Freezing one spin at a time: a lower bound for a C₁₄H₁₄ dication with one hexagon in the Hubbard model

The neutral parent is C₁₄H₁₄, with the SMILES [CH2]C(=C)C(C=C)=C1C([CH2])=CC=CC1=C. Its 14 carbons, numbered in that order, have one π orbital each, and the 14 bonds are 1–2–3, 4–5–6, 7–8–9, 10–11–12–13–14, 2–4, 4–7, 7–13 and 8–10. The Hamiltonian is H = −t Σ hᵢⱼ + U Σ nᵢ↑nᵢ↓, where hᵢⱼ = Σσ (c†ᵢσ cⱼσ + h.c.) hops along a bond. Here t = 1 and U = 6, so energies are in units of t.

We bound E₀, the lowest energy of this finite lattice model with 12 π electrons, from below using only 14×14 matrices.

Bounds are rounded outwards (lower ones down, upper ones up), unless marked “about”. Gaps and percentages come from the printed numbers.

The Hückel levels are ±2.372, ±1.883, ±1.414, ±1.241, ±1.085, ±0.333 and 0 (twice), so 12 free electrons close a shell below a gap of 0.333. Minimizing the one-body part and the interaction separately gives about −16.66. From above, the best determinant found, which breaks spin symmetry with |n↑ − n↓| up to 0.94, gives −6.368 and a matrix-product state of bond dimension 200 gives E₀ ≤ −8.461, a correlation energy of 2.093.

Every multiplet has a state with six electrons of each spin. Write H = H↑ + H↓, where H↑ has the up spins' one-body terms and half of the interaction. The down electrons don't move in H↑ (a Falicov–Kimball model), so its minimum is found by freezing them on six atoms, raising those by 3, and filling the lowest six levels. H↓ has the same minimum. There are 3,003 patterns, in 1,225 symmetry classes, and all were bounded in interval arithmetic in 0.1 s. These are the lowest eight and the highest two. A bond is cut if just one of its ends holds a frozen electron.

frozen on | equivalent patterns | bonds cut | moving electrons there | energy ≥
{1, 3, 9, 10, 12, 14} | 1 | 8 | 0.47 | −5.2049
{1, 3, 4, 6, 9, 11} | 2 | 9 | 0.47 | −5.1473
{1, 3, 6, 9, 10, 12} | 2 | 8 | 0.46 | −5.1401
{1, 3, 6, 9, 10, 14} | 2 | 7 | 0.42 | −5.1350
{1, 3, 4, 6, 9, 12} | 2 | 9 | 0.48 | −5.1327
{1, 3, 5, 9, 10, 14} | 2 | 8 | 0.47 | −5.1179
{1, 3, 7, 9, 10, 14} | 2 | 9 | 0.49 | −5.1085
{1, 6, 9, 10, 12, 14} | 2 | 8 | 0.45 | −5.0973
{2, 5, 7, 8, 11, 13} | 1 | 12 | 0.78 | −3.2907
{2, 4, 5, 8, 11, 13} | 1 | 12 | 0.78 | −3.2827

With {1, 3, 9, 10, 12, 14} frozen, the filled levels are −2.157, −1.411, −0.824, −0.562, −0.528 and 0.276, and the next is 1.036. Before rounding, the filled levels add up to the table's first energy, so E₀ ≥ 2×(−5.2049) = −10.4098. That closes 76% of the distance from −16.66 to the upper bound and leaves 93% of the correlation energy.

Nothing yet makes the frozen and the moving electrons share one density, as the two spins do at Sᶻ = 0 in any multiplet. Adding Σ wᵢ(nᵢ↑ − nᵢ↓) to H↑ and subtracting it from H↓ leaves H unchanged, and keeps the halves mirror images. A moving electron now pays wᵢ and a frozen one −wᵢ. The table gives mean densities per spin and atom for the pattern above, each rounded on its own, and tuned values of w, with w₁ = 0.

equivalent atoms | frozen | moving | trial state | w
1, 3 | 1 | 0.07 | 0.48 | 0
2 | 0 | 0.82 | 0.44 | 0.23
4 | 0 | 0.63 | 0.38 | 0.18
5 | 0 | 0.53 | 0.45 | 0.14
6 | 0 | 0.69 | 0.46 | 0.03
7 | 0 | 0.49 | 0.40 | 0.17
8, 13 | 0 | 0.76 | 0.41 | 0.22
9, 14 | 1 | 0.06 | 0.44 | 0
10, 12 | 1 | 0.11 | 0.39 | 0.13
11 | 0 | 0.86 | 0.42 | 0.15

lowest patterns now | bonds cut | filled levels' sum ≥ | Σw over the pattern | energy ≥
{4, 8, 9, 10, 12, 13} | 8 | −3.8305 | 0.88 | −4.7105
{4, 8, 9, 11, 12, 13} | 8 | −3.8091 | 0.9 | −4.7091
{1, 2, 7, 9, 10, 11} | 8 | −4.0291 | 0.68 | −4.7091
{4, 5, 8, 9, 13, 14} | 7 | −3.9483 | 0.76 | −4.7083
{1, 2, 4, 8, 10, 12} | 8 | −3.8138 | 0.89 | −4.7038
{1, 2, 4, 6, 8, 9} | 6 | −4.0432 | 0.66 | −4.7032

So E₀ ≥ 2×(−4.7105) = −9.4210, and the gap shrinks by 51%, to 46% of the correlation energy. For other U and electron numbers N the same steps give:

U | N | a lowest pattern at w = 0 | bonds cut | E₀ ≥ | with tuned w | E₀ ≤ (determinant)
−4 | 12 | {2, 4, 6, 8, 11, 13} | 13 | −32.900 | −32.641 | −30.161
0.5 | 12 | {1, 3, 9, 10, 12, 14} | 8 | −15.712 | −15.423 | −15.316
2 | 12 | {1, 3, 9, 10, 12, 14} | 8 | −13.498 | −12.744 | −11.583
4 | 12 | {1, 3, 9, 10, 12, 14} | 8 | −11.594 | −10.618 | −8.076
8 | 12 | {1, 3, 9, 10, 12, 14} | 8 | −9.637 | −8.733 | −5.489
16 | 12 | {1, 3, 6, 9, 10, 14} | 7 | −8.378 | −7.690 | −4.463
6 | 10 | {1, 3, 6, 9, 14} | 5 | −12.899 | −11.034 | −7.949
6 | 14 | {1, 3, 4, 6, 8, 11, 13} | 14 | −7.220 | −7.220 | −4.496